Positive operators on three qubits: is AB + BA ≥ 0?

X, Y, Z are Pauli matrices, and a string is a product of them. Show that A and B are nonnegative, and decide whether AB + BA ≥ 0, as it would be for numbers.
  (a) A = 8 + 4X₂ − 2Z₁Z₂ + 2Y₁Y₃; B = 4 + 3Z₁ − X₃
  (b) A = 6 − 3X₂ − Z₁Z₂ − 2Y₁Y₃; B = 6 − 4Z₁ − X₃
  (c) A = 5 − 2X₂ + 2Z₁Z₂ − 2Y₁Y₃; B = 8 − 4Z₁ − 4X₃
  (d) A = 5 + 3X₂ + Z₁Z₂ − Y₁Y₃; B = 5 + 3Z₁ − 2X₃

Bounds are rounded outwards (lower ones down, upper ones up).

(a) A sum Σ aP of mutually anticommuting strings squares to Σ a², so it is at least −√(Σ a²). Splitting the terms into such groups,
  4X₂ − 2Z₁Z₂ ≥ −√(16 + 4) = −2√5
  2Y₁Y₃ ≥ −2
and A ≥ 6 − 2√5 ≥ 1.52. Likewise
  3Z₁ − X₃ ≥ −4 (term by term)
and B ≥ 0. If A and B commuted, that would settle it. But AB − BA = 12iX₁Y₃ + 4iY₁Z₃.

Anticommuting pairs drop out of the symmetric product: AB + BA = 64 + 24Z₁X₂ − 8X₂X₃ + 32X₂ − 12Z₂ + 4Z₁Z₂X₃ − 16Z₁Z₂ + 16Y₁Y₃ + 48Z₁ − 16X₃. The question is whether M = AB + BA = 64 + 4H is nonnegative, where H = 6Z₁X₂ − 2X₂X₃ + 8X₂ − 3Z₂ + Z₁Z₂X₃ − 4Z₁Z₂ + 4Y₁Y₃ + 12Z₁ − 4X₃.

Take the state (unnormalized, with Z = 1 on ↑):
  2|↑↑↑⟩ − 2|↑↑↓⟩ − |↑↓↑⟩ + |↑↓↓⟩ + 7|↓↑↑⟩ + 7|↓↑↓⟩ − 4|↓↓↑⟩ − 4|↓↓↓⟩ on sites 1, 2 and 3, with ⟨Z₁⟩ = ⟨X₂⟩ = −6/7, ⟨Z₂⟩ = 18/35, ⟨X₃⟩ = 6/7, ⟨Y₁Y₃⟩ = ⟨Z₁Z₂X₃⟩ = −18/35, ⟨Z₁X₂⟩ = 26/35, ⟨Z₁Z₂⟩ = −3/7, ⟨X₂X₃⟩ = −26/35
This gives ⟨H⟩ = 6·(26/35) − 2·(−26/35) + 8·(−6/7) − 3·(18/35) − 18/35 − 4·(−3/7) + 4·(−18/35) + 12·(−6/7) − 4·(6/7) = −596/35 ≤ −17.0285. Then ⟨M⟩ = 64 + 4·(−596/35) = −144/35 ≤ −4.1142, so the inequality is false. M's least eigenvalue (uncertified) is about −4.220.

(b) Grouping the terms,
  −3X₂ − Z₁Z₂ ≥ −√(9 + 1) = −√10
  −2Y₁Y₃ ≥ −2
and A ≥ 4 − √10 ≥ 0.83. Likewise
  −4Z₁ − X₃ ≥ −5 (term by term)
and B ≥ 1. But AB − BA = 16iX₁Y₃ − 4iY₁Z₃.

Now AB + BA = 72 + 24Z₁X₂ + 6X₂X₃ − 36X₂ + 8Z₂ + 2Z₁Z₂X₃ − 12Z₁Z₂ − 24Y₁Y₃ − 48Z₁ − 12X₃. The question is whether M = AB + BA = 72 + 2H is nonnegative, where H = 12Z₁X₂ + 3X₂X₃ − 18X₂ + 4Z₂ + Z₁Z₂X₃ − 6Z₁Z₂ − 12Y₁Y₃ − 24Z₁ − 6X₃.

Take these blocks side by side:
  3|↑↑⟩ + 3|↑↓⟩ + |↓↑⟩ − |↓↓⟩ on sites 1 and 3, with ⟨Z₁⟩ = ⟨X₃⟩ = 4/5, ⟨Y₁Y₃⟩ = 3/5, ⟨Z₁X₃⟩ = 1
  |↑⟩ + |↓⟩ on site 2, with ⟨X₂⟩ = 1, ⟨Z₂⟩ = 0
A term's mean is the product of its parts' means in the blocks. This gives ⟨H⟩ = 12·(4/5) + 3·(4/5) − 18 − 12·(3/5) − 24·(4/5) − 6·(4/5) = −186/5 = −37.2. Then ⟨M⟩ = 72 + 2·(−37.2) = −2.4, so the inequality is false. M's least eigenvalue is about −2.745.

(c) Grouping the terms,
  2Z₁Z₂ − 2Y₁Y₃ ≥ −√(4 + 4) = −2√2
  −2X₂ ≥ −2
and A ≥ 3 − 2√2 ≥ 0.17. Likewise
  −4Z₁ − 4X₃ ≥ −8 (term by term)
and B ≥ 0. But AB − BA = 16iX₁Y₃ − 16iY₁Z₃.

Now AB + BA = 80 + 16Z₁X₂ + 16X₂X₃ − 32X₂ − 16Z₂ − 16Z₁Z₂X₃ + 32Z₁Z₂ − 32Y₁Y₃ − 40Z₁ − 40X₃. The question is whether M = AB + BA = 80 + 8H is nonnegative, where H = 2Z₁X₂ + 2X₂X₃ − 4X₂ − 2Z₂ − 2Z₁Z₂X₃ + 4Z₁Z₂ − 4Y₁Y₃ − 5Z₁ − 5X₃.

Take these blocks side by side:
  5|↑↑⟩ + 5|↑↓⟩ + 2|↓↑⟩ − 2|↓↓⟩ on sites 1 and 3, with ⟨Z₁⟩ = ⟨X₃⟩ = 21/29, ⟨Y₁Y₃⟩ = 20/29, ⟨Z₁X₃⟩ = 1
  2|↑⟩ + |↓⟩ on site 2, with ⟨X₂⟩ = 4/5, ⟨Z₂⟩ = 3/5
This gives ⟨H⟩ = 2·(21/29)·(4/5) + 2·(4/5)·(21/29) − 4·(4/5) − 2·(3/5) − 2·(3/5) + 4·(21/29)·(3/5) − 4·(20/29) − 5·(21/29) − 5·(21/29) = −1674/145 ≤ −11.5448. Then ⟨M⟩ = 80 + 8·(−1674/145) = −1792/145 ≤ −12.3586, so the inequality is false. M's least eigenvalue is about −12.491.

(d) Grouping the terms,
  3X₂ + Z₁Z₂ ≥ −√(9 + 1) = −√10
  −Y₁Y₃ ≥ −1
and A ≥ 4 − √10 ≥ 0.83. Likewise
  3Z₁ − 2X₃ ≥ −5 (term by term)
and B ≥ 0. But AB − BA = −6iX₁Y₃ − 4iY₁Z₃.

Now AB + BA = 50 + 18Z₁X₂ − 12X₂X₃ + 30X₂ + 6Z₂ − 4Z₁Z₂X₃ + 10Z₁Z₂ − 10Y₁Y₃ + 30Z₁ − 20X₃. The question is whether M = AB + BA = 50 + 2H is nonnegative, where H = 9Z₁X₂ − 6X₂X₃ + 15X₂ + 3Z₂ − 2Z₁Z₂X₃ + 5Z₁Z₂ − 5Y₁Y₃ + 15Z₁ − 10X₃.

Take the state:
  |↑↑↑⟩ − |↑↑↓⟩ − |↑↓↑⟩ + |↑↓↓⟩ − 4|↓↑↑⟩ − 4|↓↑↓⟩ + 5|↓↓↑⟩ + 5|↓↓↓⟩ on sites 1, 2 and 3, with ⟨Z₁⟩ = −39/43, ⟨X₂⟩ = −42/43, ⟨Z₂⟩ = −9/43, ⟨X₃⟩ = 39/43, ⟨Y₁Y₃⟩ = 18/43, ⟨Z₁X₂⟩ = 38/43, ⟨Z₁Z₂⟩ = ⟨Z₁Z₂X₃⟩ = 9/43, ⟨X₂X₃⟩ = −38/43
This gives ⟨H⟩ = 9·(38/43) − 6·(−38/43) + 15·(−42/43) + 3·(−9/43) − 2·(9/43) + 5·(9/43) − 5·(18/43) + 15·(−39/43) − 10·(39/43) = −1125/43 ≤ −26.1627. Then ⟨M⟩ = 50 + 2·(−1125/43) = −100/43 ≤ −2.3255, so the inequality is false. M's least eigenvalue is about −2.545.